A particle in a floor plan of seven rectangles

· · A ·
B · C D
E F G ·

The columns are 2, 4, 1 and 1 wide, and the rows, from the top, 1, 4 and 3 high. Bound the lowest eigenvalue λ of the continuum −∇² in the lettered region, with ψ = 0 on its walls. How much does λ rise when one rectangle is removed?

Bounds, including those on each rise, are rounded outwards (lower ones down, upper ones up). Gaps and rises come from the printed bounds.

Enlarging the region lowers λ, so the enclosing 8×8 box gives λ ≥ π²(1/64 + 1/64) ≥ 0.3084. Rounding it into a disc of the same area 38 also lowers it (Faber–Krahn), so λ ≥ 2.4048²π/38 ≥ 0.4781. Along a wall-to-wall chord of length ℓ, the kinetic energy is at least π²/ℓ² per unit probability. Summed over the axis-parallel chords through a point, 1/ℓ² is 1/64 + 1/49 = 113/3136 in G; 1/49 + 1/49 = 2/49 in E; 1/49 + 1/9 = 58/441 in F; 1/64 + 1/4 = 17/64 in C; 1/49 + 1/4 = 53/196 in B; 1/16 + 1/4 = 5/16 in D; and no less in A. So λ ≥ 113π²/3136 ≥ 0.3556.

The inscribed 7×3 rectangle EFG gives λ ≤ 58π²/441 ≤ 1.299. A better trial state mixes the normalized ground states of two rectangles, each extended by zero: u₁ on EFG (7×3, level 1.299) and u₂ on BE (2×7, level 2.669). Where they overlap, (∫uᵢuⱼ, ∫∇uᵢ·∇uⱼ) is (0.144, 0.0581) for u₁u₂. These are rounded to the safe side, and ψ = 10u₁ + u₂ has ∫ψ² ≥ 103.88 and ∫|∇ψ|² ≤ 133.731, so λ ≤ 1.288.

Hersch's method gives each shared edge its own number p, and adds p∫ψ² over that edge to the energy on one side and −p∫ψ² on the other, which changes nothing in total. Each rectangle then separates into intervals with these Robin coefficients at their ends (∞ at walls), and λ is at least the lowest rectangle's level. The table gives each interval's two coefficients and its ground state, with rounded constants and coordinates measured within the rectangle, and adds up the exact levels, each rounded down.

rectangle | x ends: ground state | y ends: ground state | level ≥
A | (∞, ∞): sin(πx) | (−2.95, ∞): sinh(2.93(1−y)) | 9.869 − 8.605 = 1.264
B | (∞, ∞): sin(πx/2) | (−1.11, ∞): sinh(1.11(4−y)) | 2.467 − 1.232 = 1.235
C | (∞, 0.79): sin(1.95x) | (−1.61, 2.95): sinh(1.61(4−y) + 0.61) | 3.821 − 2.593 = 1.228
D | (−0.79, ∞): sin(0.777(1−x)) | (∞, ∞): sin(πy/4) | 0.604 + 0.616 = 1.220
E | (∞, −0.08): sin(0.731x) | (∞, 1.11): sin(0.833y) | 0.534 + 0.693 = 1.227
F | (0.08, 0.84): sin(0.350(4−x) + 0.39) | (∞, ∞): sin(πy/3) | 0.122 + 1.096 = 1.218
G | (−0.84, ∞): sin(0.682(1−x)) | (∞, 1.61): sin(0.880y) | 0.464 + 0.775 = 1.239

Hence λ ≥ 1.218, set by F. Subdividing tightens this. Each row below uses the optimal p on its grid for the lower bound, and Rayleigh–Ritz with piecewise biquadratic functions for the upper one. Graded parts grow as 1:3:5:… from both ends.

parts per side | numbers p | functions | lower | upper | gap/upper | time
1 | 6 | 13 | 1.221 | 1.282 | 4.8% | 7 ms
2 equal | 40 | 81 | 1.233 | 1.270 | 2.9% | 20 ms
4 equal | 192 | 385 | 1.245 | 1.260 | 1.2% | 30 ms
8 equal | 832 | 1665 | 1.2521 | 1.2585 | 0.51% | 90 ms
8 graded | 832 | 1665 | 1.2551 | 1.2580 | 0.23% | 0.1 s
16 graded | 3456 | 6913 | 1.25698 | 1.25777 | 0.063% | 0.4 s

The certificate's 1.218 closes 95% of the gap between Faber–Krahn's 0.4781 and the upper bound 1.25777.

Removing a rectangle can only raise λ. The same method encloses the new level, here for five of the rectangles, favouring the well-occupied ones, beside the (uncertified) probability that each held before. Rises are measured from [1.25698, 1.25777].

removed | probability | lower | upper | rise
A | <0.1% | 1.256 | 1.258 | at most 0.082%
B | 0.8% | 1.295 | 1.297 | 2.9% to 3.2%
E, which cuts off B | 20% | 1.485 | 1.487 | 18% to 19%
F, which cuts off BE | 78% | 2.668 | 2.669 | 112% to 113%
G, which cuts off ACD | 1.5% | 1.311 | 1.314 | 4.2% to 4.6%